A waveguide of width 5 with one bulge

x | 0 | 3 | 5 | 9 | 11 | 17
ceiling | 5 | 3 | 5 | 6 | 4 | 5
floor | 0 | 0 | 0 | 0 | 0 | 0

Two hard walls run straight between these heights, and level beyond them. Bound the eigenvalues λₙ of −∇² below the continuum.

Bounds are rounded outwards (lower ones down, upper ones up).

The continuum's edge is π²/25 = 0.3947842. A cross-section of width w costs at least V = π²/w², so the lowest level of −f″ + Vf is a lower bound. Trial states f(x) times the local transverse ground state instead see W = V + (π²(a² + ab + b²)/3 + (a − b)²/4)/w², where a and b are the floor's and ceiling's slopes. So every level of −f″ + Wf is an upper bound (Born–Huang).

x | w | a, b | Ww²
0 to 3 | 5 to 3 | 0, −2/3 | 31π²/27 + 1/9 = 11.44
3 to 5 | 3 to 5 | 0, 1 | 4π²/3 + 1/4 = 13.41
5 to 9 | 5 to 6 | 0, 1/4 | 49π²/48 + 1/64 = 10.09
9 to 11 | 6 to 4 | 0, −1 | 4π²/3 + 1/4 = 13.41
11 to 17 | 4 to 5 | 0, 1/6 | 109π²/108 + 1/144 = 9.968

At the energy edge − κ², the solution that decays on the left starts with f′/f = κ. By Sturm, a level lies lower exactly if f has a node or ends with f′/f < −κ. In unit steps, integrate with each step's least V at κ = 0.052, and with its largest W at κ = 0. The integration carries unrounded values.

to x | w there | least V | f′/f | largest W | f′/f
1 | 13/3 | 0.395 | 0.052 | 0.609 | 0.200
2 | 11/3 | 0.526 | 0.171 | 0.851 | 0.509
3 | 3 | 0.734 | 0.415 | 1.271 | 0.855
4 | 4 | 0.617 | 0.450 | 1.490 | 1.021
5 | 5 | 0.395 | 0.312 | 0.838 | 0.744
6 | 21/4 | 0.358 | 0.211 | 0.404 | 0.432
7 | 11/2 | 0.326 | 0.118 | 0.366 | 0.281
8 | 23/4 | 0.299 | 0.019 | 0.334 | 0.170
9 | 6 | 0.274 | −0.101 | 0.305 | 0.066
10 | 5 | 0.274 | −0.251 | 0.536 | 0.189
11 | 4 | 0.395 | −0.331 | 0.838 | 0.495
12 | 25/6 | 0.568 | −0.238 | 0.623 | 0.484
13 | 13/3 | 0.526 | −0.143 | 0.574 | 0.449
14 | 9/2 | 0.487 | −0.059 | 0.531 | 0.405
15 | 14/3 | 0.453 | 0.001 | 0.492 | 0.359
16 | 29/6 | 0.422 | 0.031 | 0.458 | 0.311
17 | 5 | 0.395 | 0.033 | 0.427 | 0.262

The first ends above −0.052 with no node, so no level is below 0.3920. The second fails to show binding. These and finer steps give these levels, where with V only the first is a bound:

step | levels with V | with W
1 | 0.39310 | unbound
1/4 | unbound | unbound
1/32 | unbound | unbound

Neumann cuts at x = 0 and 17 leave level 1 at or above 0.4523, so no level lies below the edge.